Sturmian bounds for H₅⁴⁺ as a piece of the triangular lattice

Nuclei 1–5, each of charge 1, are fixed in the xy plane at (0,0), (0,2), (1,1), (3,1) and (5,1), with x in units of 0.5 and y in units of 0.5√3. An electron in ℝ³, at distances r₁, …, r₅ from them, has H = −½Δ − 1/r₁ − … − 1/r₅ in atomic units. We enclose its ground energy E.

Bounds are rounded outwards (lower ones down, upper ones up), and the ratios Mv/v up for E's lower bound and down for its upper one. Gaps and percentages of −E come from the printed bounds.

The point group C₂v makes the sites within {1,2} equivalent. The table gives the distances Rᵢⱼ, the potential of the other charges Zⱼ, and ⟨H⟩ (rounded up) in each nucleus's own 1s orbital. Distances, overlaps and matrices are shown rounded, but used unrounded.
site | to 1 | to 2 | to 3 | to 4 | to 5 | Σ Zⱼ/Rᵢⱼ | 1s energy
1 | 0 | 1.73 | 1 | 1.73 | 2.65 | 2.53 | −2.65
3 | 1 | 1 | 0 | 1 | 2 | 3.50 | −3.16
4 | 1.73 | 1.73 | 1 | 0 | 1 | 3.15 | −3.01
5 | 2.65 | 2.65 | 2 | 1 | 0 | 2.26 | −2.44
Site 3 gives E ≤ −3.16, and merging all 5 units of charge gives E ≥ −12.5.

In the inner product of −½Δ + k²/2, k/rᵢ = Σₙ Pᵢₙ/n, where Pᵢₙ projects on the n² Sturmians of shell n about site i (hydrogen orbitals, all with exponent k). So H ≥ −k²/2 exactly when K = Σ ZᵢPᵢₙ/n is at most k (Birman–Schwinger). Past shell N, replacing 1/n by 1/(N+1) raises K and gives a lower bound on E, while replacing it by 0 gives an upper bound. As Σₙ Pᵢₙ = 1, either leaves a finite matrix.

For N = 1, K ≤ 2.5 + ½Σ ZᵢPᵢ₁, and that sum's nonzero eigenvalues are those of Mᵢⱼ = S(Rᵢⱼ)Zⱼ, with the overlap S(R) = (1+kR)e^(−kR). For a positive v, the top one lies between the least and greatest (Mv)ᵢ/vᵢ (Collatz–Wielandt). At k = 3.2, S(1) = 0.171, S(1.73) = 0.026, S(2) = 0.012 and S(2.65) = 0.0020. Here are M, with its columns summed over equivalent sites, and a v:
M | 1,2 | 3 | 4 | 5 | v | Mv/v
1 | 1.026 | 0.171 | 0.026 | 0.002 | 2 | 1.310
3 | 0.342 | 1 | 0.171 | 0.012 | 3 | 1.347
4 | 0.051 | 0.171 | 1 | 0.171 | 2 | 1.394
5 | 0.004 | 0.012 | 0.171 | 1 | 1 | 1.388
So K ≤ 2.5 + 1.394/2 ≤ 3.2, and E ≥ −5.12.
For the upper bound, K ≥ Σ ZᵢPᵢ₁. At k = 1.95, S(1) = 0.420, S(1.73) = 0.149, S(2) = 0.099 and S(2.65) = 0.035. Here are M, with its columns summed over equivalent sites, and a v:
M | 1,2 | 3 | 4 | 5 | v | Mv/v
1 | 1.149 | 0.420 | 0.149 | 0.035 | 4 | 1.992
3 | 0.839 | 1 | 0.420 | 0.099 | 6 | 1.958
4 | 0.299 | 0.420 | 1 | 0.420 | 5 | 1.994
5 | 0.071 | 0.099 | 0.420 | 1 | 3 | 1.992
So K reaches 1.958 ≥ 1.95, and E ≤ −1.90125.

More shells, with k tuned, give these bounds in interval arithmetic. Only functions invariant under C₂v are needed, as the ground state is positive.
N | functions | tail 5/(N+1) | lower | upper | gap/(−E) | time
1 | 4 | 5/2 | −5.05 | −1.93 | 85% | 30 ms
2 | 13 | 5/3 | −3.94 | −2.83 | 30% | 30 ms
3 | 31 | 5/4 | −3.75 | −3.40 | 9.5% | 30 ms
4 | 59 | 1 | −3.71 | −3.59 | 3.3% | 30 ms
6 | 158 | 5/7 | −3.691 | −3.664 | 0.73% | 70 ms
8 | 330 | 5/9 | −3.687 | −3.675 | 0.33% | 0.2 s
12 | 973 | 5/13 | −3.6839 | −3.6804 | 0.095% | 1.5 s
15 | 1796 | 5/16 | −3.6833 | −3.6813 | 0.054% | 5.0 s
From N = 8 to 15 the gap falls like N^−2.9. The upper bound passes site 3's −3.16 by N = 3. An uncertified Ritz calculation in 251 Gaussians gives −3.6825.

A cut only misprices the weight beyond it. Here, uncertified, are the N = 15 trial state's weights ⟨Pᵢₙ⟩ in percent, the Gaussians' ⟨1/rᵢ⟩ = −∂E/∂Zᵢ, and the same derivative of the N = 2 lower bound.
site | n=1 | 2 | 3 | 4 | 5 | n>5 | ⟨1/rᵢ⟩ | at N=2
1 | 16.1 | 35.0 | 33.7 | 10.2 | 2.2 | 2.8 | 0.873 | 1.04
3 | 60.4 | 31.1 | 5.5 | 1.9 | 0.4 | 0.7 | 1.42 | 1.61
4 | 36.0 | 36.0 | 21.9 | 3.5 | 1.2 | 1.4 | 1.13 | 1.25
5 | 5.2 | 16.7 | 30.2 | 27.0 | 12.2 | 8.7 | 0.615 | 0.816
So ⟨−½Δ⟩ ≈ −3.683 + 2×0.873 + 1.42 + 1.13 + 0.615 ≈ 1.2. Cutting only some sites from 8 shells to 2 drops the lower bound from −3.687 to −3.805 for {5} (3.2% of −E), −3.770 for {1,2} (2.3%), −3.703 for {4} (0.43%) and −3.695 for {3} (0.22%).

Taking one nucleus away, with the others fixed, releases its repulsion less the rise in E:
removed | N | new E | repulsion lost | net energy released
1 | 10 | [−2.9298, −2.9252] | [2.5326, 2.5327] | [1.7745, 1.7812]
3 | 13 | [−2.5224, −2.5198] | 3.5 | [2.3365, 2.3411]
4 | 13 | [−2.7501, −2.7473] | [3.1547, 3.1548] | [2.2187, 2.2236]
5 | 16 | [−3.1317, −3.1305] | [2.2559, 2.2560] | [1.7031, 1.7064]
Losing nucleus 3 provably releases most among these.